Contact forces on a line: energy bounds for AAB, AAC and AABC with masses 1 : 4 : 4

Particles on a continuous line, at zero total momentum, have H = Σpᵢ²/2mᵢ − Σgᵢⱼ δ(xᵢ − xⱼ), with ħ = 1, masses m_A = 1, m_B = 4 and m_C = 4, and couplings g_AA = 3, g_AB = 1, g_AC = 4 and g_BC = 3. Like particles are bosons. Bound the bottom E of the spectrum of AAB, AAC and AABC, and test its stability.

Bounds given as decimals are rounded outwards (lower ones down, upper ones up), and decimal values of ε down. Percentages come from the printed numbers.

Pairs. If the kinetic energy is shared out as Σaᵢⱼpᵢⱼ², with pᵢⱼ conjugate to xᵢ − xⱼ, each attractive pair contributes at least −g²/4a. With μ the reduced mass, the naive a = 1/[2μ(N − 1)], for N particles, drops the pairs' overall motion, and Hall and Post's a = (mᵢ + mⱼ)/(2μΣm) does not. Their optimized version also mixes spectators' momenta into each pᵢⱼ (particles are numbered alphabetically). Percentages are gaps to the best upper bound, relative to its size.
For AAB, the attractive pairs AA and AB get a = (1/2, 5/16) and E ≥ −9/2 + 2 × (−4/5) = −61/10 (61%), or a = (1/3, 25/48) and E ≥ −27/4 + 2 × (−12/25) ≥ −7.710 (103%). With p₁₂ = (p₁ − p₂)/2 and p₁₃ = (p₁ − p₃)/2 + (1/18)p₂, the shares can be a = (0.8775, 0.3099), rounded down, and E ≥ −4.178 (10%).
For AAC, the attractive pairs AA and AC get a = (1/2, 5/16) and E ≥ −9/2 + 2 × (−64/5) = −301/10 (55%), or a = (1/3, 25/48) and E ≥ −27/4 + 2 × (−192/25) ≥ −22.11 (14%). With p₁₂ = (p₁ − p₂)/2 and p₁₃ = (p₁ − p₃)/2 − (1/4)p₂, the shares can be a = (0.4600, 0.4800), rounded down, and E ≥ −21.56 (11%).
For AABC, the attractive pairs AA, AB, AC and BC get a = (1/3, 5/24, 5/24, 1/12) and E ≥ −27/4 + 2 × (−6/5) + 2 × (−96/5) − 27 = −1491/20 (113%), or a = (1/5, 5/16, 5/16, 1/5) and E ≥ −45/4 + 2 × (−4/5) + 2 × (−64/5) − 45/4 = −497/10 (42%). With p₁₂ = (p₁ − p₂)/2, p₁₃ = (p₁ − p₃)/2 − (1/6)p₂ − (7/30)p₄, p₁₄ = (p₁ − p₄)/2 − (7/26)p₂ − (9/26)p₃ and p₃₄ = (p₃ − p₄)/2 − (1/6)(p₁ + p₂), the shares can be a = (0.4059, 0.1162, 0.4146, 0.2138), rounded down, and E ≥ −39.67 (14%).

Orderings. Cut space into the orderings of the particles, and split each contact's g into shares y and y′ for the two orderings that meet there. In one ordering, give the particles numbers u that step up by y from left to right. Completing the squares |∂ᵢΨ + 2mᵢuᵢΨ|², with Σmu shifted to 0, absorbs those shares and leaves the energy ε = −2[Σmu² − (Σmu)²/Σm], so E ≥ min ε. One choice is y = g/2. Another is Barta's, 2mᵢuᵢ = −∂ᵢ ln ψ for ψ = exp(−Σκᵢⱼ|xᵢ − xⱼ|) with κ = μg, and then ε is ψ's local energy. Mirror images are counted together.
For AAB, κ = 3/2 (AA) and 4/5 (AB).
ordering | ε for y = g/2 | 2mu from ψ | its ε
AAB | −77/12 | −23/10, 7/10, 8/5 | −3.210
ABA | −1 | −23/10, 0, 23/10 | −5.290
Halving is limited by AAB, where u = (0, 3/2, 2) and E ≥ −2[73/4 − (19/2)²/6] = −77/12 (69%). Barta's choice is limited by ABA, and gives E ≥ −5.290 (40%).
For AAC, κ = 3/2 (AA) and 16/5 (AC).
ordering | ε for y = g/2 | 2mu from ψ | its ε
AAC | −269/12 | −47/10, −17/10, 32/5 | −17.61
ACA | −16 | −47/10, 0, 47/10 | −22.09
Halving is limited by AAC, where u = (0, 3/2, 7/2) and E ≥ −2[205/4 − (31/2)²/6] = −269/12 (15%). Barta's choice is limited by ACA, and gives E ≥ −22.09 (14%).
For AABC, κ = 3/2 (AA), 4/5 (AB), 16/5 (AC) and 6 (BC).
ordering | ε for y = g/2 | 2mu from ψ | its ε
AABC | −481/20 | −11/2, −5/2, −22/5, 62/5 | −39.89
AACB | −1009/20 | −11/2, −5/2, 2/5, 38/5 | −25.49
ABAC | −31 | −11/2, −6, −9/10, 62/5 | −157/4
ABCA | −134/5 | −11/2, −6, 6, 11/2 | −157/4
ACAB | −46 | −11/2, −6, 39/10, 38/5 | −689/20
BAAC | −1361/20 | −38/5, −39/10, −9/10, 62/5 | −689/20
Halving is limited by BAAC, where u = (0, 1/2, 2, 4) and E ≥ −2[273/4 − (37/2)²/10] = −1361/20 (95%). Barta's choice is limited by AABC, and gives E ≥ −39.89 (14%).

Best shares. Maximizing min ε, with y + y′ ≥ g at each contact, is a convex problem, whose solution is rounded here. The last column compares its multipliers with the orderings' probabilities in the best one-term trial state, each rounded so that they add up to 1. For AAB:
ordering | y | ε | probability
AAB | 1.5, 0.02 | −3.832 | 0.656 / 0.708
ABA | 0.98, 0.98 | −3.842 | 0.344 / 0.292
So E ≥ −3.842, and with six decimals in y, E ≥ −3.835 (1.1%, 0.05 s).
For AAC:
ordering | y | ε | probability
AAC | 1.5, 1.793 | −19.50 | 0.566 / 0.582
ACA | 2.207, 2.207 | −19.49 | 0.434 / 0.418
So E ≥ −19.50, and with six decimals in y, E ≥ −19.490 (0.18%, 0.01 s).
For AABC:
ordering | y | ε | probability
AABC | 1.5, 0.821, 1.816 | −35.11 | 0.168 / 0.154
AACB | 1.5, 1.576, 1.184 | −35.11 | 0.201 / 0.223
ABAC | 1.759, 0.179, 2.044 | −35.10 | 0.123 / 0.118
ABCA | 1.646, 1.5, 1.956 | −35.11 | 0.274 / 0.257
ACAB | 2.128, 2.424, −0.646 | −35.13 | 0.161 / 0.170
BAAC | −0.759, 1.5, 1.872 | −35.10 | 0.073 / 0.078
So E ≥ −35.13, and with six decimals in y, E ≥ −35.11 (0.49%, 0.03 s).

Upper bounds. The state exp(−Σ c × gap between neighbours) is continuous if each rate c depends only on the two groups that the gap separates, and an ordering then has weight Π1/c, as does its mirror image.
For AAB, ψ has c = 23/10 (A|AB) and 8/5 (B|AA), and the weighted mean of its unrounded ε gives E ≤ −3.746. Rates (2.3, 1.9) give −3.778, and a sum of six such terms gives −3.792 (0.2 s).
For AAC, ψ has c = 47/10 (A|AC) and 32/5 (C|AA), and the weighted mean of its unrounded ε gives E ≤ −19.42. Rates (4.6, 6.6) give −19.445, and a sum of six such terms gives −19.455 (0.2 s).
For AABC, ψ has c = 11/2 (A|ABC), 38/5 (B|AAC), 62/5 (C|AAB), 8 (AA|BC) and 23/2 (AB|AC), and the weighted mean of its unrounded ε gives E ≤ −34.70. Rates (5.5, 8.3, 12, 8.4, 11) give −34.80, and a sum of six such terms gives −34.94 (2.8 s).

Result. The same method bounds the fragments, whose energies are the break-up thresholds. For AAB, −3.835 ≤ E ≤ −3.792. The thresholds obey E(AA) ≥ −9/4 and E(AB) ≥ −2/5, so AAB is stable by at least 1.5. For AAC, −19.490 ≤ E ≤ −19.455. The thresholds obey E(AC) ≥ −32/5 and E(AA) ≥ −9/4, so AAC is stable by at least 13. For AABC, −35.11 ≤ E ≤ −34.94. The thresholds obey E(AAC) ≥ −19.49, E(ABC) ≥ −18.26, E(BC) + E(AA) ≥ −11.25 and E(AC) + E(AB) ≥ −6.80, and the rest are no lower than the last, so AABC is stable by at least 15.